Model of an ion on a combination sideband and a blue sideband with a Kerr term: lowest level of a sector

A doublet (σz = ±1, σ₊ = σ₋† = |↑⟩⟨↓|) couples to untruncated oscillators a and b. In units of a's quantum,
H = a†a + b†b + 1.5σz + 0.5a†²a² + 0.1(abσ₊ + a†b†σ₋) + 0.8(a†σ₊ + aσ₋).
Enclose the lowest energy E among the states that H connects to |0,0,↓⟩ (no quanta in a, none in b).

Bounds are rounded outwards (lower ones down, upper ones up). Gaps, misses and percentage errors come from the printed numbers.

abσ₊ annihilates |0,0,↓⟩, and a†σ₊ and a†b†σ₋ alternately generate |0,0,↓⟩, |1,0,↑⟩, |2,1,↓⟩, |3,1,↑⟩, |4,2,↓⟩, …. In this chain d(n) = ⟨n|H|n⟩ and β(n) = ⟨n−1|H|n⟩², counting sites from 0.
|2j,j,↓⟩: d(2j) = 2j + j − 1.5 + 0.5(2j)(2j−1) = 2j² + 2j − 1.5, β(2j) = 0.01j(2j).
|2j+1,j,↑⟩: d(2j+1) = (2j+1) + j + 1.5 + 0.5(2j+1)(2j) = 2j² + 4j + 2.5, β(2j+1) = 0.64(2j+1).
Thus d = −1.5, 2.5, 2.5, 8.5, 10.5, 18.5, 22.5, 32.5, … and β = 0, 0.64, 0.02, 1.92, 0.08, 3.2, 0.18, 4.48, ….

For any weight q > 0, a link can lower the energy by at most qψ(n)² + (β/q)ψ(n−1)², by a completed square. So H ≥ diag R, with R(n) = d(n) − q(n) − β(n+1)/q(n+1) and q(0) = 0. The weights q(2j) = 2j and q(2j+1) = 3.2(2j+1) give
R(2j) = 2j² + 2j − 1.5 − 2j − 0.2 = 2j² − 1.7,
R(2j+1) = 2j² + 4j + 2.5 − 3.2(2j+1) − 0.01(j+1) = 2j² − 2.41j − 0.71.
So R = −1.7, −0.71, 0.3, −1.12, 6.3, … and E ≥ R(0) = −1.7.

Now keep sites 0 to 3 exact. For the tail, q(2j) = 1.6(2j) and q(2j+1) = 3.2(2j+1) give
R(2j) = 2j² + 2j − 1.5 − 1.6(2j) − 0.2 = 2j² − 1.2j − 1.7,
R(2j+1) = 2j² + 4j + 2.5 − 3.2(2j+1) − 0.00625(j+1) = 2j² − 2.40625j − 0.70625.
Beyond site 3, R(n) ≥ R(5) = 2.48125 ≥ x = −1.6544, so there the pivots of H − x, eliminated inwards by p(n) = d(n) − x − β(n+1)/p(n+1), are at least q(n). From q(4) = 6.4, rounding down:
p(3): 10.1544 − 0.08/6.4 → 10.1419
p(2): 4.1544 − 1.92/10.1419 → 3.965
p(1): 4.1544 − 0.02/3.965 → 4.1493
p(0): 0.1544 − 0.64/4.1493 → 0.0001
All are positive, so E ≥ −1.6544. The state ψ = (100, −19, 1) has Σψ² = 10362 and Σdψ² = −15000 + 902.5 + 2.5 = −14095, and the links subtract 2(1900√0.64 + 19√0.02) ≥ 3045.3, so ⟨H⟩ ≤ (−14095 − 3045.3)/10362 ≤ −1.6541.

The coupling lowers the level by S = d(0) − E ≈ 0.154. Each row is a separate certificate, whose pivots keep more digits than the worked ones.
last site kept | lower (pivots) | upper (chain cut there) | gap/S | time
1 | −1.65429 | −1.65406 | 0.0015 | 4 ms
2 | −1.6542471 | −1.6542382 | 5.8e-5 | 3 ms
3 | −1.654246517 | −1.654246505 | 7.8e-8 | 4 ms

The bound −1.7 misses by 30% of S, of which 78% is ⟨R⟩ − R(0) and 22% the dropped squares. Uncertified, ⟨a†a⟩ ≈ 0.0359, ⟨b†b⟩ ≈ 4.64e-5 and ⟨σz⟩ ≈ −0.928.

Second-order perturbation theory about site 0 gives −1.5 − 0.64/4 ≈ −1.6600, which is too low by 3.7% of S. Fourth order adds (0.64/4²)(0.64/4 − 0.02/4) ≈ 0.0062, and the sum, −1.6538, is too high by 0.29% of S.

With the couplings scaled by λ, new round weights, and the miss and S taken from each row's upper bound:
λ | bound from the least R | E | its miss/S
0.25 | −1.51250 | [−1.50998, −1.50997] | 25%
0.5 | −1.5500 | [−1.5397, −1.5396] | 26%
1.5 | −1.950 | [−1.834, −1.833] | 35%
2 | −2.300 | [−2.064, −2.063] | 42%
3 | −3.300 | [−2.634, −2.633] | 59%